Where Temple's bound loses for ¹A₁′, ³A₂″ and ³E′ in two electrons on six charges 3/2 (triangular prism, R = 1.5 bohr)

Two electrons move in the continuum around fixed point charges: a right triangular prism with every edge R has X(1), X(2) and X(3) at its base, and X(4), X(5) and X(6) above them in that order, where R = 1.5. In atomic units Ĥ = h₁ + h₂ + 1/r₁₂, with h = −∇²/2 − (3/2)/r_X(1) − (3/2)/r_X(2) − (3/2)/r_X(3) − (3/2)/r_X(4) − (3/2)/r_X(5) − (3/2)/r_X(6). Energies omit the Coulomb energy among the centres, 9·(9/4)/1.5 + 6·(9/4)/2.1213 ≈ 19.864. The point group is D3h, with X(1) at (0.87, 0, −0.75) and the others placed by symmetry. In each of the sectors ¹A₁′ (totally symmetric), ³A₂″ (transforming like z) and ³E′ (transforming like x), the levels are E₀ ≤ E₁ ≤ …, with each multiplet counted once. How is a trial function's residual spread over kinetic energy, and what does weighting it gain?

Bounds are rounded outwards (lower ones and ρ down, upper ones up), and gaps and percentages come from the printed numbers. Gaps, w and w·m are rounded up, and shares of ‖r‖² down.

Certified lower bounds on the levels of h include −6.536 (1a₁′), −5.468 (1a₂″), −5.199 (1e′), −4.214 (1e″), −3.464 (2e′) and −2.881 (2a₂″). Their sums bound the levels of Ĥ, as the repulsion is positive. Bazley's projection, 1/r₁₂ ≥ (Q r₁₂ Q)⁻¹ with Q spanned by the pairs of 30 orbitals, restores part of it:

sector | some low configurations without repulsion | Bazley's E₀ ≥ | Bazley's E₁ ≥
¹A₁′ | (1a₁′)² −13.072, (1a₂″)² −10.936, (1e′)² −10.398 | −12.267 | −10.263
³A₂″ | 1a₁′ 1a₂″ −12.004, 1a₁′ 2a₂″ −9.417, 1e′ 1e″ −9.413 | −11.423 | −8.994
³E′ | 1a₁′ 1e′ −11.735, 1a₁′ 2e′ −10.000, 1a₂″ 1e″ −9.682 | −11.142 | −9.446

For a normalized ψ of K symmetrized correlated Gaussians, λ = ⟨Ĥ⟩ is an upper bound and r = (Ĥ − λ)ψ is the residual. If λ < ρ ≤ E₁, then (Ĥ − E₀)(Ĥ − ρ) ≥ 0, which gives Temple's E₀ ≥ λ − ‖r‖²/(ρ − λ). Even with half its kinetic energy, h is certified to stay above −7.8. So with T the electrons' kinetic energy and any s > 0, Ĥ + c ≥ (T + s)/2 for c = 15.6 + s/2. Dividing the product by Ĥ + c discounts the residual's short wavelengths, and gives the weighted bound E₀ ≥ λ − μ(ρ + c)/(ρ − λ) for a certified μ ≥ 2⟨r|(T + s)⁻¹|r⟩. Both norms are rounded up far enough to cover the rounding of λ.

Both norms come from m(t) = ⟨r|exp(−tT)|r⟩, in which kinetic energies above about 1/t are damped: ‖r‖² = m(0), and μ must be at least 2∫exp(−st)m(t)dt over t > 0. That integrand is convex, so trapezoids overestimate it, and any μ ≥ Σ w·m will do. The weight w is exp(−st) times the lengths of the intervals beside t, with 2/s for the unbounded one. Each sector's first table has m for several bases, and that sum for the largest, all rounded up. Its second compares some smaller bases' gaps with their error, estimated by the height δ of their λ above the best one.

¹A₁′ has ρ = −10.263, s = 2 and c = 16.6:

t | m, K = 4 | m, K = 16 | m, K = 64 | w | w·m
0 | 1.58 | 0.543 | 0.0973 | 2.00×10⁻⁵ | 1.95×10⁻⁶
2×10⁻⁵ | not computed | not computed | 0.0107 | 0.000100 | 1.07×10⁻⁶
0.0001 | not computed | not computed | 0.00458 | 0.000480 | 2.20×10⁻⁶
0.0005 | not computed | 0.0713 | 0.00143 | 0.00190 | 2.72×10⁻⁶
0.002 | 0.401 | 0.0339 | 0.000499 | 0.00947 | 4.73×10⁻⁶
0.01 | 0.173 | 0.00984 | 0.000150 | 0.0471 | 7.07×10⁻⁶
0.05 | 0.0663 | 0.00225 | 3.23×10⁻⁵ | 0.172 | 5.56×10⁻⁶
0.2 | 0.0123 | 0.000357 | 3.73×10⁻⁶ | 0.637 | 2.38×10⁻⁶
1 | 0.00159 | 2.22×10⁻⁵ | 1.30×10⁻⁷ | 0.244 | 3.18×10⁻⁸

The sum is at most 2.78×10⁻⁵. With μ = 2.78×10⁻⁵ and λ = −12.2365435 the gap is 2.78×10⁻⁵·6.337/1.9735435 ≤ 0.0000893, against Temple's 0.0973/1.9735435 ≤ 0.0494. So E₀ ∈ [−12.2366328, −12.2365435].

K | λ | δ | ‖r‖² | μ | Temple gap/δ | weighted gap/δ
1 | −12.125 | 0.112 | 3.78 | 0.238 | 18 | 7.2
2 | −12.199 | 0.0375 | 2.61 | 0.0837 | 36 | 7.3
4 | −12.220 | 0.0165 | 1.58 | 0.0349 | 49 | 6.8
8 | −12.2322 | 0.00434 | 1.07 | 0.0104 | 125 | 7.7
16 | −12.23589 | 0.000654 | 0.543 | 0.00182 | 421 | 8.9

³A₂″ has ρ = −8.994, s = 2 and c = 16.6:

t | m, K = 4 | m, K = 16 | m, K = 64 | w | w·m
0 | 2.32 | 0.634 | 0.0967 | 2.00×10⁻⁵ | 1.94×10⁻⁶
2×10⁻⁵ | not computed | not computed | 0.00806 | 0.000100 | 8.06×10⁻⁷
0.0001 | not computed | 0.219 | 0.00308 | 0.000480 | 1.48×10⁻⁶
0.0005 | not computed | 0.0748 | 0.00124 | 0.00190 | 2.36×10⁻⁶
0.002 | 0.772 | 0.0324 | 0.000569 | 0.00947 | 5.39×10⁻⁶
0.01 | 0.224 | 0.0102 | 0.000178 | 0.0471 | 8.39×10⁻⁶
0.05 | 0.0548 | 0.00267 | 3.79×10⁻⁵ | 0.172 | 6.52×10⁻⁶
0.2 | 0.00646 | 0.000450 | 4.77×10⁻⁶ | 0.637 | 3.04×10⁻⁶
1 | 0.000445 | 2.16×10⁻⁵ | 1.86×10⁻⁷ | 0.244 | 4.54×10⁻⁸

The sum is at most 3.00×10⁻⁵. With μ = 3.00×10⁻⁵ and λ = −11.4095781 the gap is 3.00×10⁻⁵·7.606/2.4155781 ≤ 0.0000945, against Temple's 0.0967/2.4155781 ≤ 0.0401. So E₀ ∈ [−11.4096726, −11.4095781].

K | λ | δ | ‖r‖² | μ | Temple gap/δ | weighted gap/δ
1 | −11.251 | 0.159 | 4.44 | 0.315 | 12 | 6.7
2 | −11.357 | 0.0526 | 3.23 | 0.104 | 26 | 6.4
4 | −11.392 | 0.0176 | 2.32 | 0.0365 | 55 | 6.6
8 | −11.4054 | 0.00418 | 0.939 | 0.00927 | 93 | 7.0
16 | −11.40884 | 0.000738 | 0.634 | 0.00185 | 356 | 7.9

³E′ has ρ = −9.446, s = 2 and c = 16.6:

t | m, K = 4 | m, K = 16 | m, K = 64 | w | w·m
0 | 2.48 | 0.903 | 0.196 | 0.000100 | 1.96×10⁻⁵
0.0001 | not computed | not computed | 0.0201 | 0.000500 | 1.01×10⁻⁵
0.0005 | not computed | 0.249 | 0.00688 | 0.00190 | 1.31×10⁻⁵
0.002 | 0.954 | 0.111 | 0.00258 | 0.00947 | 2.45×10⁻⁵
0.01 | 0.338 | 0.0313 | 0.000860 | 0.0471 | 4.06×10⁻⁵
0.05 | 0.102 | 0.00785 | 0.000206 | 0.172 | 3.55×10⁻⁵
0.2 | 0.0178 | 0.00121 | 2.43×10⁻⁵ | 0.637 | 1.55×10⁻⁵
1 | 0.000839 | 4.08×10⁻⁵ | 8.78×10⁻⁷ | 0.244 | 2.15×10⁻⁷

The sum is at most 0.000160. With μ = 0.000160 and λ = −11.126214 the gap is 0.000160·7.154/1.680214 ≤ 0.000682, against Temple's 0.196/1.680214 ≤ 0.117. So E₀ ∈ [−11.126896, −11.126214].

K | λ | δ | ‖r‖² | μ | Temple gap/δ | weighted gap/δ
1 | −10.949 | 0.177 | 4.31 | 0.334 | 16 | 9.0
2 | −11.059 | 0.0672 | 3.18 | 0.123 | 29 | 8.1
4 | −11.097 | 0.0292 | 2.48 | 0.0592 | 51 | 8.8
8 | −11.1177 | 0.00851 | 1.78 | 0.0195 | 125 | 9.8
16 | −11.1239 | 0.00231 | 0.903 | 0.00559 | 233 | 10

At most 2.72 m(t) of ‖r‖² can lie at kinetic energies T < 1/t, so the rest lies higher. That share is shown for the largest basis, using a lower bound on its ‖r‖². The table also gives the factors by which the error and the two norms fall as K grows, and the enclosure's width relative to the ionization energy (the ion's ground energy, from a separate trial function, less this level's upper bound: −6.536 + 12.236 = 5.700 for ¹A₁′, −6.536 + 11.409 = 4.873 for ³A₂″, −6.536 + 11.126 = 4.590 for ³E′).

sector | share of ‖r‖² | K | δ falls by | μ by | ‖r‖² by | width | seconds for the largest basis
¹A₁′ | 1 − 2.72·0.0107/0.0969 ≥ 69% at T > 50000 | 4 → 16 | 25 | 19 | 2.9 | 0.0016% | 58
³A₂″ | 1 − 2.72·0.00806/0.0965 ≥ 77% at T > 50000 | 4 → 16 | 24 | 20 | 3.7 | 0.0019% | 61
³E′ | 1 − 2.72·0.0201/0.195 ≥ 71% at T > 10000 | 4 → 16 | 13 | 11 | 2.7 | 0.015% | 55